A lower bound from overlapping impurity models for a C₁₂H₁₀ non-Kekulé diradical with two squares in the Hubbard model

The molecule is C₁₂H₁₀, with the SMILES [CH2]C=CC1=C2C(=C1)C=C2C([CH2])=C. Its 12 carbons, numbered in that order, have one π orbital each, and the 13 bonds are 1–2–…–7, 8–9–10–11, 4–7, 5–9, 6–8 and 10–12. The Hamiltonian is H = −t Σ hᵢⱼ + U Σ nᵢ↑nᵢ↓, where hᵢⱼ = Σσ (c†ᵢσ cⱼσ + h.c.) hops along a bond. Here t = 1 and U = 2, so energies are in units of t.

We bound E₀, the lowest energy of this finite lattice model with 12 π electrons, by writing H as small impurity models plus free electrons.

Bounds are rounded outwards (lower ones down, upper ones up). Gaps and their percentages come from the printed numbers.

The Hückel levels are ±2.563, ±1.795, ±1.473, ±0.908, ±0.459 and 0 (twice), so 12 free electrons leave an open shell, with two in the two orbitals at 0. The best determinant found, which breaks spin symmetry with |n↑ − n↓| up to 0.72, gives −9.095 and a Lanczos vector of spin 0 over 853,776 determinants gives E₀ ≤ −9.725. The difference, 0.630, serves as the correlation energy.

Let P be the spin-summed density matrix of free electrons at a temperature τ. For τ = 0.5, the best of seven tried for single atoms, the chemical potential is 0.00 and the occupations, each rounded from its full value, are 1.99, 1.95, 1.90, 1.72, 1.43, 1.00 (×2), 0.57, 0.28, 0.10, 0.05 and 0.01. In P, atom i is tied to just one other orbital, its bath fᵢ ∝ Σ Pᵢⱼcⱼ over j ≠ i. Since 2n↑n↓ = (n − 1)² + (n − 1), we take from H, for each atom, the two-orbital piece (nᵢ − 1)² − vΣσ(c†ᵢσfᵢσ + h.c.), with fᵢ normalized. What remains has no interaction, and the lowest energies of all the parts add up to a lower bound, although the fᵢ overlap. A piece's lowest energy is 0.5 − √(0.25 + 4v²). Below, fᵢ is row i of 100P, rounded and without its smallest entries, for the first of the equivalent atoms; v is tuned; and the slack is the piece's mean in the symmetry-averaged trial state less its bound.

atoms | fᵢ ∝ | v | energy ≥ | slack
1 | 65c₂ − 10c₄ + 3c₆ | 0.31 | −0.2965 | 0.080
2 | 65c₁ + 55c₃ − 7c₇ − 6c₅ + 4c₈ | 0.68 | −0.9490 | 0.051
3 | 55c₂ + 52c₄ − 13c₆ | 0.36 | −0.3766 | 0.122
4 | 52c₃ + 46c₇ + 43c₅ − 19c₈ − 10c₁ | 0.55 | −0.7084 | 0.075
5 | 45c₉ + 43c₄ + 33c₆ − 7c₁₁ − 7c₁₂ − 6c₂ | 0.36 | −0.3766 | 0.143
6 | 50c₇ + 49c₈ + 33c₅ − 13c₃ − 10c₁₀ + 3c₁ | 0.43 | −0.4948 | 0.093
7 | 50c₆ + 46c₄ − 20c₉ − 7c₂ + 4c₁₁ + 4c₁₂ | 0.36 | −0.3766 | 0.086
8 | 49c₆ + 48c₉ − 19c₄ − 7c₁₁ − 7c₁₂ + 4c₂ | 0.36 | −0.3766 | 0.118
9 | 48c₈ + 45c₅ + 43c₁₀ − 20c₇ | 0.5 | −0.6181 | 0.089
10 | 57c₁₁ + 57c₁₂ + 43c₉ − 10c₆ | 0.78 | −1.1382 | 0.061
11, 12 | 57c₁₀ − 7c₅ − 7c₈ + 4c₇ | 0.23 | −0.1795 | 0.101

The 12 pieces add up to at least −6.0704. H's one-body matrix less theirs has eigenvalues e = ±1.4460, ±0.6186, ±0.3687, ±0.0823, ±0.0007 and 0 (twice), and the remainder is Σ e(n − 1) over those orbitals. With 12 electrons Σ e(n − 1) is at least −5.033, so E₀ ≥ −5.033 − 6.0704 = −11.1034. The 12 pieces' slacks add up to 1.120, which is 81% of the 1.3784 between this and the upper bound.

With P unrounded, τ sets how far the baths reach. A piece can also be a bond with its baths (orthogonalized to it and each other), any one-body terms and tuned shares of U. Each bound is found and verified in about 0.1 s for atoms and 0.8 s for bonds, and gaps are shares of the correlation energy.

τ | neighbours' share of Σ Pᵢⱼ², i ≠ j | E₀ ≥ from 12 atoms | gap | E₀ ≥ from 13 bonds | gap
0.1 | 87% | −11.360 | 260% | −10.383 | 104%
0.2 | 89% | −11.227 | 238% | −10.348 | 99%
0.3 | 92% | −11.103 | 219% | −10.306 | 92%
0.5 | 96% | −11.085 | 216% | −10.233 | 81%
0.7 | 98% | −11.218 | 237% | −10.235 | 81%
1 | 99% | −11.385 | 263% | −10.280 | 88%
2 | 99.9% | −11.590 | 296% | −10.382 | 104%

Without baths, the bounds and gaps are −14.399 (742%) for atoms, −13.004 (520%) for bonds, −11.657 (307%) for triples and −10.710 (156%) for connected sets of four. At best, −10.233 ≤ E₀ ≤ −9.725. At other U, the best of those temperatures give:

U | best determinant | E₀ ≤ | τ | E₀ ≥ from atoms | gap | τ | E₀ ≥ from bonds | gap
0.5 | −13.000 | −13.052 | 0.1 | −13.389 | 648% | 0.1 | −13.176 | 238%
1 | −11.626 | −11.825 | 0.2 | −12.516 | 347% | 0.2 | −12.104 | 140%
4 | −5.782 | −6.794 | 1 | −8.818 | 200% | 1 | −7.445 | 64%
8 | −3.148 | −3.991 | 2 | −5.819 | 217% | 2 | −4.527 | 64%